Six strictly correlated electrons in a Gaussian cloud with a super-Gaussian core

In continuous three-dimensional space, six electrons have a density ρ that is the sum of a part ∝ exp(−r³), holding 4, and a part ∝ exp(−r²/9), holding 2. Pairs at distance d repel with w = 1/d. V is the least mean repulsion of any plan, a joint distribution of the 6 positions with density ρ.

Bounds on V are rounded outwards (lower ones down, upper ones up), and percentages come from the printed numbers unless stated otherwise.

A first bound uses only ∫r²ρ ≈ 4·0.9027 + 2·13.5 ≈ 30.61. As Σ_{i<j} d² = 6Σ|r_i|² − |Σr_i|², the mean d² of the 15 pairs is at most (2/5)·30.61 ≈ 12.24, and since w is falling and convex in d², V is at least 15 times w at that d²: V ≥ 4.28.

Upper bounds. The mean number N(r) within r is 1, 2, … at r = 0.656, 0.877, 1.10, 1.48, 3.26. Cut ρ into 2400 thin shells of equal weight, deal them into 400 equally likely configurations, optimize each one's angles and rotate it at random. Placing electrons at N(r) = t, 1 + t, 2 + t, … for 0 < t < 1 gives V ≤ 7.0592, the zigzag t, 2 − t, 2 + t, 4 − t, 4 + t, … gives 6.9903, and annealing the deal gives 6.9799 (6 s).

Lower bounds. Suppose w ≥ g = u(r) + u(r′) + Σ_{l≤L} K_l(r, r′) P_l(cos θ) at all radii and mutual angles θ, where each kernel K_l is positive semidefinite. Summed over all pairs and self-pairs, its term is a sum of squared multipole moments, which average at least those of ρ (zero for l > 0). So V ≥ 5∫ρu + ½∬ρρK₀ − ½Σ∫ρK_l(r, r). A semidefinite program finds g in 18 radial splines, and interval arithmetic checks it everywhere, lowering it slightly where needed. Gaps to the best plan are relative to its repulsion:
L | unknowns | V ≥ | gap | time | g at r = r′ = 1.1
0 | 171 | 5.7867 | 17% | 5 s | 0.455
1 | 342 | 6.9340 | 0.66% | 7 s | 0.632 + 0.227 cos θ
2 | 513 | 6.9667 | 0.19% | 9 s | 0.670 + 0.279 cos θ + 0.062 P₂
3 | 684 | no gain | 0.19% | 9 s | 0.668 + 0.276 cos θ + 0.060 P₂
4 | 855 | 6.9668 | 0.19% | 10 s | 0.668 + 0.276 cos θ + 0.060 P₂
Terms of g under 0.0005 in size are left out.

So 6.9668 ≤ V ≤ 6.9799. What follows is uncertified. In the best plan, multipole fluctuations account for 3% of the unrounded gap (l = 0), 27% (l = 1), 6% (l = 2) and 2% (l = 4). The rest is any other l, w − g on the plan's pairs, and discretization.

The bound's derivative approximates the Kantorovich potential v = δV/δρ; a trap −v would balance the repulsion. The last three columns are averages over the best plan, for an electron at r and for the count within r:
r | N(r) | ρ | v − v(5.3) | r² × outward force | distance to nearest neighbour | count's variance
0.37 | 0.20 | 0.92 | 3.08 | 0.14 | 1.1 | 0.16
0.54 | 0.59 | 0.83 | 2.88 | 0.38 | 1.2 | 0.24
0.69 | 1.14 | 0.70 | 2.67 | 0.66 | 1.1 | 0.17
0.81 | 1.68 | 0.57 | 2.50 | 0.92 | 1.2 | 0.22
0.92 | 2.20 | 0.45 | 2.34 | 1.16 | 1.3 | 0.24
1 | 2.58 | 0.36 | 2.23 | 1.35 | 1.3 | 0.72
1.2 | 3.38 | 0.18 | 1.98 | 1.79 | 1.3 | 0.67
1.4 | 3.88 | 0.072 | 1.74 | 2.18 | 1.4 | 0.12
2 | 4.34 | 0.0088 | 1.19 | 3.08 | 1.8 | 0.23
3 | 4.86 | 0.0049 | 0.612 | 3.92 | 2.8 | 0.12
4.1 | 5.42 | 0.0021 | 0.247 | 4.44 | 3.7 | 0.24
5.3 | 5.80 | 0.00059 | 0 | 4.70 | 4.7 | 0.16

How closely the rounded series for g follow w at r = r′ = 1.1:
θ | w | L = 1 | L = 2 | L = 4
15° | 3.482 | 0.851 | 0.995 | 0.989
30° | 1.756 | 0.829 | 0.950 | 0.945
45° | 1.188 | 0.793 | 0.883 | 0.878
60° | 0.909 | 0.746 | 0.802 | 0.799
75° | 0.747 | 0.691 | 0.717 | 0.715
90° | 0.643 | 0.632 | 0.639 | 0.638
105° | 0.573 | 0.573 | 0.573 | 0.573
120° | 0.525 | 0.519 | 0.523 | 0.523
150° | 0.471 | 0.435 | 0.467 | 0.466
180° | 0.455 | 0.405 | 0.453 | 0.452

Each program's dual is a relaxed pair distribution. In any plan 6 + 2⟨Σ_{i<j} P_l(cos θ)⟩ is a mean square, but these distributions need to keep it nonnegative only for l ≤ L:
l | L = 1 | L = 2 | L = 4 | plan
1 | 0.4 | 0.3 | 0.3 | 0.3
2 | −4 | 2.3 | 2.3 | 2.2
3 | 12 | 8 | 8 | 7
4 | 9 | 13 | 12 | 8
5 | 1.8 | 1.3 | −0.1 | 2.6
6 | 6 | 11 | 10 | 9

Some of the plan's configurations, as radii and angles from the outermost, with their repulsion before rounding:
6.0 at 0°, 1.5 at 112°, 1.5 at 105°, 1.2 at 87°, 0.82 at 17°, 0.29 at 179°: repulsion 6.86
4.9 at 0°, 1.9 at 122°, 1.2 at 86°, 1.2 at 86°, 0.70 at 30°, 0.43 at 178°: repulsion 6.98
4.3 at 0°, 2.4 at 133°, 1.1 at 81°, 1.1 at 79°, 0.70 at 44°, 0.51 at 178°: repulsion 7.00
3.8 at 0°, 2.7 at 125°, 1.0 at 73°, 0.94 at 72°, 0.79 at 169°, 0.57 at 66°: repulsion 7.03
5.0 at 0°, 1.5 at 102°, 1.5 at 97°, 1.3 at 91°, 0.63 at 10°, 0.45 at 180°: repulsion 7.00